Counting the levels of the Hellmann pseudopotential

In the continuum in three dimensions, H = −½∇² + V(r) in atomic units, with V(r) = −1/r + 0.5e^(−0.1r)/r. For E = −0.006, −0.01 and −0.02, limit the number N(ℓ) of levels below E with angular momentum ℓ, and the total Σ(2ℓ + 1)N(ℓ).

Limits and their constants are rounded outwards to the digits shown (lower ones down, upper ones up), before being turned into whole counts. The tables' limits and the percentages come from the printed numbers.

In t = ln r, N(ℓ) counts the levels of −d²/dt² − q below −λ², where λ = ℓ + ½ and q = r²(E − V)/0.5. At E = −0.006, q = r(2 − 0.012r − e^(−0.1r)), which peaks at r ≈ 83 and vanishes at 167. As q ≤ 83.32 ≤ 9.5², only ℓ ≤ 8 can count (Hardy). Each nodal interval needs its own share of ∫q₊^p dt, where q₊ = max(q, 0) (Bargmann for p = 1, otherwise Glaser–Martin–Grosse–Thirring):
∫q₊ dt ≈ 156.67, times 1/2, gives N ≤ 78.34/λ
∫q₊² dt ≈ 8932.3, times 3/16, gives N ≤ 1675/λ³
∫q₊⁴ dt ≈ 4.3254×10⁷, times 945/8192, gives N ≤ 4990000/λ⁷
∫√q₊ dt ≈ 26.434, times 2/π, gives N ≤ 16.83, as V is monotonic (Calogero–Cohn)
Solvable wells in t, with y ∝ r^b, give both limits. Morse's c + A(2y − y²) has ⌈(√A − √(λ² − c))/|b| − ½⌉ levels. A negative count means none. Interval arithmetic proves:
(a) Aimed at ℓ = 0, y = r/83 allows q ≥ −3.68 + 83(2y − y²), so N ≥ ⌈8.610 − √(λ² + 3.68)⌉.
(b) Aimed at ℓ = 6, y = r/83 allows q ≤ 2.4 + 81(2y − y²), so N ≤ ⌈8.500 − √(λ² − 2.4)⌉ for λ² > 2.4.
(c) Aimed at ℓ = 0, y = r/90 allows q ≤ 87(2y − y²), so N ≤ ⌈8.828 − λ⌉.
The table has the three integral limits that depend on λ, which are to be rounded down, and the lettered ones, which are to be rounded up. Then come the range that all the limits prove, Calogero and Cohn's included, and the true N from a validated node count.
ℓ | p=1 | p=2 | p=4 | (a) | (b) | (c) | proved | N
0 | 156.7 | 13400 | 639000000 | 6.62 | none | 8.33 | 7–9 | 8
1 | 52.3 | 497 | 293000 | 6.17 | none | 7.33 | 7–8 | 7
2 | 31.4 | 108 | 8180 | 5.45 | 6.54 | 6.33 | 6–7 | 6
3 | 22.4 | 39.1 | 776 | 4.61 | 5.37 | 5.33 | 5–6 | 5
4 | 17.5 | 18.4 | 134 | 3.71 | 4.28 | 4.33 | 4–5 | 4
5 | 14.3 | 10.1 | 32.8 | 2.78 | 3.23 | 3.33 | 3–4 | 4
6 | 12.1 | 6.10 | 10.2 | 1.83 | 2.19 | 2.33 | 2–3 | 3
7 | 10.5 | 3.98 | 3.74 | 0.86 | 1.17 | 1.33 | 1–2 | 2
8 | 9.22 | 2.73 | 1.56 | −0.11 | 0.15 | 0.33 | 0–1 | 1
The total, 260, is bracketed by 7 + 21 + 30 + 35 + 36 + 33 + 26 + 15 = 203 and 9 + 24 + 35 + 42 + 45 + 44 + 39 + 30 + 17 = 285. For ℓ ≤ 8, Bargmann alone allows 1387, and all the integrals 650. Numerically, as λ rises from ½, N drops at λ ≈ 0.97, 2.12, 3.28, 4.41, 5.51, 6.57, 7.61 and 8.62. These have Σλ ≈ 39.09 and Σλ³ ≈ 1664, which are 50% and 99% of their Lieb–Thirring limits, 78.34 and 1675.

At E = −0.01, q = r(2 − 0.02r − e^(−0.1r)), which peaks at r ≈ 51 and vanishes at 100. As q ≤ 49.68 ≤ 7.5², only ℓ ≤ 6 can count. The integrals are about 90.0005, 3038.3, 5230000 and 19.941, so N ≤ 45.01/λ, 569.7/λ³, 603400/λ⁷ and 12.70.
(a) Aimed at ℓ = 4, y = r/51 allows q ≥ −4.96 + 54(2y − y²), so N ≥ ⌈6.848 − √(λ² + 4.96)⌉.
(b) Aimed at ℓ = 0, y = (r/51)^(5/4) allows q ≥ 49(2y − y²), so N ≥ ⌈5.100 − 4λ/5⌉.
(c) Aimed at ℓ = 0, y = r/51 allows q ≤ 51(2y − y²), so N ≤ ⌈6.642 − λ⌉.
ℓ | p=1 | p=2 | p=4 | (a) | (b) | (c) | proved | N
0 | 90.1 | 4560 | 77300000 | 4.56 | 4.70 | 6.15 | 5–7 | 6
1 | 30.1 | 169 | 35400 | 4.16 | 3.90 | 5.15 | 5–6 | 5
2 | 18.1 | 36.5 | 989 | 3.49 | 3.10 | 4.15 | 4–5 | 4
3 | 12.9 | 13.3 | 93.8 | 2.69 | 2.30 | 3.15 | 3–4 | 3
4 | 10.1 | 6.26 | 16.2 | 1.82 | 1.50 | 2.15 | 2–3 | 2
5 | 8.19 | 3.43 | 3.97 | 0.91 | 0.70 | 1.15 | 1–2 | 1
6 | 6.93 | 2.08 | 1.24 | −0.03 | −0.10 | 0.15 | 0–1 | 1
The total, 104, is bracketed by 5 + 15 + 20 + 21 + 18 + 11 = 90 and 7 + 18 + 25 + 28 + 27 + 22 + 13 = 140.

At E = −0.02, q = r(2 − 0.04r − e^(−0.1r)), which peaks at r ≈ 26 and vanishes at 49.8. As q ≤ 23.04 ≤ 5.5², only ℓ ≤ 4 can count. The integrals are about 40.068, 614.55, 224750 and 13.340, so N ≤ 20.04/λ, 115.3/λ³, 25930/λ⁷ and 8.50.
(a) Aimed at ℓ = 3, y = r/26 allows q ≥ −5.34 + 28(2y − y²), so N ≥ ⌈4.791 − √(λ² + 5.34)⌉.
(b) Aimed at ℓ = 0, y = (r/26)^(5/4) allows q ≥ −0.01 + 23(2y − y²), so N ≥ ⌈3.336 − 4√(λ² + 0.01)/5⌉.
(c) Aimed at ℓ = 0, y = r/26 allows q ≤ 0.08 + 23(2y − y²), so N ≤ ⌈4.296 − √(λ² − 0.08)⌉.
ℓ | p=1 | p=2 | p=4 | (a) | (b) | (c) | proved | N
0 | 40.1 | 923 | 3320000 | 2.42 | 2.92 | 3.89 | 3–4 | 4
1 | 13.4 | 34.2 | 1520 | 2.03 | 2.13 | 2.83 | 3 | 3
2 | 8.02 | 7.38 | 42.5 | 1.38 | 1.33 | 1.82 | 2 | 2
3 | 5.73 | 2.69 | 4.04 | 0.59 | 0.53 | 0.81 | 1 | 1
4 | 4.46 | 1.27 | 0.70 | −0.27 | −0.27 | −0.19 | 0 | 0
The total, 30, is bracketed by 3 + 9 + 10 + 7 = 29 and 4 + 9 + 10 + 7 = 30.